The transverse-field Ising model on a 12-site fragment of the face-centred cubic lattice, at Γ = 2

With Pauli matrices on 12 sites, H = C − Γ Σ Xᵢ and C = Σ J ZᵢZⱼ over 24 bonds:
J = 2 on 1–6, 4–9
J = 1 on 1–2, 1–7, 2–7, 3–4, 3–8, 4–8
J = −1 on 1–5, 2–3, 2–6, 2–8, 3–7, 3–9, 4–10, 5–6, 5–11, 6–7, 6–11, 7–8, 8–9, 9–10, 9–12, 10–12
Bound the lowest energy E₀.

Bounds are rounded outwards (lower ones down, upper ones up), and the values g(b) are rounded down before they are summed. Errors come from the printed bounds.

C is least, −18, in 2 configurations, such as {1,4} down, which frustrates 1–5, 2–7, 3–8, 4–10. So −18 − 12×2 = −42 ≤ E₀ ≤ −24, the energy with every X = 1. Give each site half of its bonds' energy, of size at most ½Σ|J|. Xᵢ anticommutes with that, so E₀ ≥ −2×√(2² + 1²) − 2×√(2² + 1.5²) − 6×√(2² + 2.5²) − 2×√(2² + 3²) ≥ −35.893. That ignores frustration. Sharing out only 0.85C, and bounding the rest by C's minimum, E₀ ≥ −0.15×18 − 2×√(2² + 0.85²) − 2×√(2² + 1.275²) − 6×√(2² + 2.125²) − 2×√(2² + 2.55²) ≥ −35.781.

No off-diagonal element is positive, so E₀ ≥ min Hψ/ψ over configurations, for any ψ > 0 (Barta). Take ψ = r^(C/2) with r = 0.805. If flipping site i raises C by 2bᵢ, then Hψ/ψ = Σ g(bᵢ) with g(b) = −b/2 − 2×0.805ᵇ, which is at least −3.545 at b = 6, −3.177 at 5, −2.84 at 4, −2.544 at 3, −2.297 at 2, −2.11 at 1, −2 at 0, −1.985 at −1, −2.087 at −2, −2.334 at −3, −2.763 at −4, −3.417 at −5, −4.35 at −6. The worst configuration at each value of C:
C | configurations | down spins of the worst | Hψ/ψ
−18 | 2 | {1,4} | 2g(6) + 6g(3) + 2g(2) + 2g(1) ≥ −31.168
−16 | 8 | {1,4,5} | g(6) + g(5) + g(4) + 5g(3) + g(2) + g(1) + g(0) + g(−1) ≥ −30.674
−14 | 12 | {1,4,5,10} | 2g(5) + 2g(4) + 4g(3) + 2g(0) + 2g(−1) ≥ −30.18
−12 | 32 | {1,4,10,11} | g(5) + 2g(4) + 5g(3) + g(0) + 2g(−1) + g(−2) ≥ −29.634
−10 | 120 | {1,3,4,5} | 2g(5) + 2g(4) + g(2) + 4g(1) + g(0) + g(−1) + g(−3) ≥ −29.09
−8 | 264 | {1,4,5,6} | g(6) + 3g(3) + g(2) + 5g(1) + g(−2) + g(−4) ≥ −28.874
−6 | 380 | {1,4,6} | g(6) + 3g(3) + g(2) + 3g(1) + g(0) + 2g(−1) + g(−6) ≥ −30.124
−4 | 400 | {1,4,5,9} | g(5) + g(4) + 2g(3) + 2g(1) + 2g(0) + 3g(−1) + g(−6) ≥ −29.63
−2 | 476 | {1,2,4,7} | g(6) + g(3) + 3g(2) + 2g(1) + 3g(−1) + 2g(−5) ≥ −29.989
0 | 664 | {1,2,4,5,7,11} | g(6) + g(3) + g(2) + 3g(1) + g(0) + 2g(−1) + g(−2) + 2g(−5) ≥ −29.607
2 | 580 | {2,4,5,7,11} | g(6) + g(3) + g(2) + g(1) + g(0) + 4g(−1) + 2g(−3) + g(−6) ≥ −29.454
4 | 384 | {1,2,7} | g(3) + 4g(2) + g(1) + g(−1) + 3g(−3) + 2g(−5) ≥ −29.663
6 | 376 | {3,4,5,6,8,11} | 4g(2) + 2g(1) + 2g(−1) + 4g(−5) ≥ −31.046
8 | 216 | {3,4,6,8} | 2g(2) + 3g(1) + g(0) + g(−1) + g(−2) + 4g(−5) ≥ −30.664
10 | 52 | {1,3,4,6,8} | 2g(2) + g(1) + g(0) + 3g(−1) + 2g(−3) + 2g(−5) + g(−6) ≥ −30.511
12 | 80 | {2,5,7,9,11} | 2g(1) + 2g(0) + 2g(−1) + g(−2) + 2g(−3) + 2g(−5) + g(−6) ≥ −30.129
14 | 50 | {2,4,5,7,9,11} | 2g(0) + 4g(−1) + 4g(−3) + 2g(−6) ≥ −29.976
So Barta's bound is E₀ ≥ −31.168.

The eigenvector certifies −28.01184 ≤ E₀ ≤ −28.01183. It has mean X ≈ 0.79, and weight ≈ 0.066 on the 2 minima of C. Optimized Barta and Rayleigh bounds, with sizes counted after symmetry, and errors from that upper end relative to the 4.01183 that it gains below −24:
  log ψ ∝ C (1 parameter): −31.132 (78%) and −27.661 (8.7%)
  a weight per bond (9 parameters): −29.083 (27%) and −27.828 (4.6%)
  + ZᵢZⱼ at distance 2 (14 parameters, 0.1 s): −28.706 (17%) and −27.967 (1.1%)
  + all ZᵢZⱼ (26 parameters, 0.1 s): −28.513 (12%) and −27.993 (0.47%)
  + any function of each bᵢ (37 parameters, 0.4 s): −28.242 (5.7%) and −28.0043 (0.19%)
Minimizing ⟨H⟩ subject only to ⟨O†O⟩ ≥ 0 needs no enumeration. It gives −28.544 (13%; 83 moments) with O spanned by 1 and single Paulis, −28.544 (13%; 208 moments) with bond ZZ too and −28.044 (0.80%; 1432 moments, 3 s) with all bond strings.

The two simple lower bounds at other fields, each retuned, with wC shared out among the sites and the rest bounded by C's minimum:
Γ | w | anticommutation ≥ | r | Barta ≥ | E₀ ≤
0.25 | 0.1 | −20.23 | 0.534 | −18.65 | −18.16
1 | 0.4 | −26.90 | 0.708 | −22.80 | −20.64
3 | 1 | −44.95 | 0.8554 | −41.14 | −38.51
10 | 1 | −123.06 | 0.9513 | −121.61 | −120.74